Moment hierarchy for the transverse-field Ising antiferromagnet on the checkerboard lattice, J = (1, 0.5), h = 1.2

Spins 1/2 with Pauli matrices X, Y, Z sit on the infinite checkerboard lattice (a square lattice with both diagonals in every other square). Its 2D cell has two sites (A1, A2), and A2(1,0) is A2 shifted by (1,0) cells. Each cell's six bonds form two symmetry classes:
class 1, J₁ = 1: A1–A2, A1–A2(1,0), A1–A2(0,1), A1–A2(1,1) (making a connected net)
class 2, J₂ = 0.5: A1–A1(0,1), A2–A2(1,0) (making chains)
H = Σ J ZᵢZⱼ − h Σ Xᵢ counts each bond once, with h = 1.2. Bound the ground-state energy per site, e.

Bounds and proved ranges are rounded outwards (lower ends down, upper ends up). Gaps and percentages come from the printed numbers.

Let z₁, z₂ be the means of ⟨ZZ⟩ over each class and x that of ⟨X⟩ over the sites. Then e = 2z₁ + 0.5 z₂ − 1.2 x. Squares give a first bound. Products are symmetrized, so that anticommuting strings cancel, and a string outside H is bounded by ±1.
Call A1 site 0 and A2, A2(1,0), A2(0,1), A2(1,1), A1(0,1), A1(0,−1) sites 1 to 6, with T₁ = Z₀Z₁+Z₀Z₂+Z₀Z₃+Z₀Z₄, T₂ = Z₀Z₅+Z₀Z₆ and T₃ = X₀. For V = −1.68 − 0.39 T₁ − 0.12 T₂ + T₃,
  0 ≤ V² = 2.8224 + 1.3104 T₁ + 0.4032 T₂ − 3.36 T₃ + 0.1521 T₁² + 0.0936 T₁T₂ − 0.78 T₁T₃ + 0.0144 T₂² − 0.24 T₂T₃ + T₃².
On average T₁ = 4z₁, T₂ = 2z₂, T₃ = x, T₁² ≤ 12 + 4z₂, T₁T₂ ≤ 4 + 4z₁, T₁T₃ = 0, T₂² ≤ 4, T₂T₃ = 0 and T₃² = 1, so 5.616 z₁ + 1.4148 z₂ − 3.36 x ≥ −6.0796.
Multiplying by 0.3561 gives e ≥ −2.16495 + R, with the remainder R = 0.00015 z₁ − 0.00382 z₂ − 0.00351 x (rounded away from zero). Since z₁ ≥ −1, z₂ ≤ 1 and x ≤ 1, R ≥ −0.00748. So e ≥ −2.1725.

Any state bounds e from above. These repeat a unit along the given cell vectors, perhaps with commuting or disjoint gates on top, so that interval arithmetic can evaluate them on the infinite lattice.
optimized unit | repeated by | e ≤
two unentangled spins | (1,0) (0,1) | −1.74 + 10⁻⁶
two spins with 6 commuting gates exp(−iθSᶻSᶻ), one a bond, in local axes | (1,0) (0,1) | −1.7468
one 16-site cluster | (2,2) (2,−2) | −1.7452
one 16-site cluster joined by three 4-site gates | (2,−2) (1,3) | −1.7473

The matrix ⟨P†Q⟩ over any list of operators is positive semidefinite in every state. A ground state averaged over symmetries keeps its energy, so entries can be equated under translations and 8 point operations, and many vanish or coincide by spin symmetries and time reversal. Optimizing over the remaining entries, or moments, is a semidefinite program, whose dual certificate is verified in interval arithmetic. The list is centred on A1, with 1 included, and reach is the sum of an operator's sites' distances from the centre, in bonds. For example, with A1, A2, A1(0,1), A2(1,0) as sites 0 to 3, the matrix's real part includes
P \ Q | Z₀ | Z₁ | Z₂ | Z₃ | iY₀
Z₀ | 1 | z₁ | z₂ | z₁ | x
Z₁ | z₁ | 1 | ⟨Z₁Z₂⟩ | z₂ | 0
Z₂ | z₂ | ⟨Z₁Z₂⟩ | 1 | ⟨Z₁Z₂⟩ | 0
Z₃ | z₁ | z₂ | ⟨Z₁Z₂⟩ | 1 | 0
iY₀ | x | 0 | 0 | 0 | 1

rung | operators added (how many) | moments | e ≥ | relative gap to −1.7473 | uncertified z₁, z₂, x | seconds
1 | X, Y, Z to reach 1 (21); H's own bond strings to reach 1 (6) | 26 | −1.8021 | 3.1% | −0.78, 0.73, 0.50 | <0.1
2 | X, Y, Z to reach 2 (69); H's own bond strings to reach 3 (30) | 148 | −1.7815 | 2.0% | −0.80, 0.75, 0.47 | <0.1
3 | other Pauli strings on bonds to reach 1 (48) | 308 | −1.7559 | 0.49% | −0.80, 0.78, 0.45 | 0.1
4 | products of spins two steps apart to reach 2 (225) | 1346 | −1.7501 | 0.16% | −0.81, 0.80, 0.44 | 2
5 | H's own bond strings to reach 4 (52); other Pauli strings on bonds to reach 3 (240); three-spin products to reach 2 (405) | 5016 | −1.7482 | 0.052% | −0.82, 0.80, 0.43 | 64
Three-spin products live on connected triples.

Starting from rung 4's −1.7501, each group of operators is either dropped or extended by one shell, and the extensions' gains were used to choose rung 5:
operators | e ≥ if dropped | next reach (how many) | moments | e ≥ if extended
X, Y, Z | −1.7510 | 3 (141) | 1977 | −1.7499
H's own bond strings | −1.7518 | 4 (52) | 1599 | −1.7498
other Pauli strings on bonds | −1.7515 | 2 (96) | 1584 | −1.7496
products of spins two steps apart | −1.7559 | not run | – | –
three-spin products | absent | 2 (405) | 2078 | −1.7486
Dropping products of spins two steps apart costs most, 0.0058 or 207% of that rung's gap. Of the extensions that were run, that of three-spin products gains most, 0.0015 or 54% of that rung's gap. Adding other Pauli strings on bonds gained 0.0256 at first, but only 0.0014 of that is lost by dropping them now.

Rung 5 raises the −2.1725 worked out above to −1.7482, with a separate certificate that isn't printed. So −1.7482 ≤ e ≤ −1.7473. Diagonalizing 16 sites with periods (2,2) (2,−2) gives an uncertified −1.7476. Minimizing and maximizing a mean under rung 4 and e ≤ −1.7473 bounds it too.
symmetry-averaged mean | rung 5, uncertified | best trial state | proved range
z₁ | −0.817 | −0.821 | −0.852 to −0.769
z₂ | 0.804 | 0.809 | 0.744 to 0.845
x | 0.430 | 0.425 | 0.387 to 0.485
ZZ on A1–A1(1,0) (2 steps) | 0.808 | not run | 0.752 to 0.847
ZZ on A1–A1(1,1) (2 steps) | 0.807 | not run | 0.751 to 0.847
ZZ on A1–A1(2,0) (3 steps) | 0.806 | not run | 0.733 to 0.851
ZZ on A1–A2(−1,−1) (3 steps) | −0.807 | not run | not run
ZZ on A1–A1(2,2) (4 steps) | 0.810 | not run | not run

At other values of h, rung 4 and a state with commuting gates, its repeating unit and angles chosen afresh for each row, give these bounds, beside the rung's uncertified means:
h | e ≥ | e ≤ | relative gap | z₁ | z₂ | x | ZZ on A1–A1(1,0)
0.45 | −1.5340 | −1.5338 | 0.013% | −0.98 | 0.98 | 0.15 | 0.98
0.7 | −1.5828 | −1.5824 | 0.025% | −0.94 | 0.94 | 0.24 | 0.94
0.95 | −1.6542 | −1.6531 | 0.067% | −0.89 | 0.89 | 0.33 | 0.89
1.45 | −1.8730 | −1.8651 | 0.42% | −0.71 | 0.67 | 0.55 | 0.68
1.7 | −2.0261 | −2.0098 | 0.81% | −0.56 | 0.49 | 0.68 | 0.52
2.2 | −2.4226 | −2.3910 | 1.3% | −0.27 | 0.11 | 0.88 | 0.18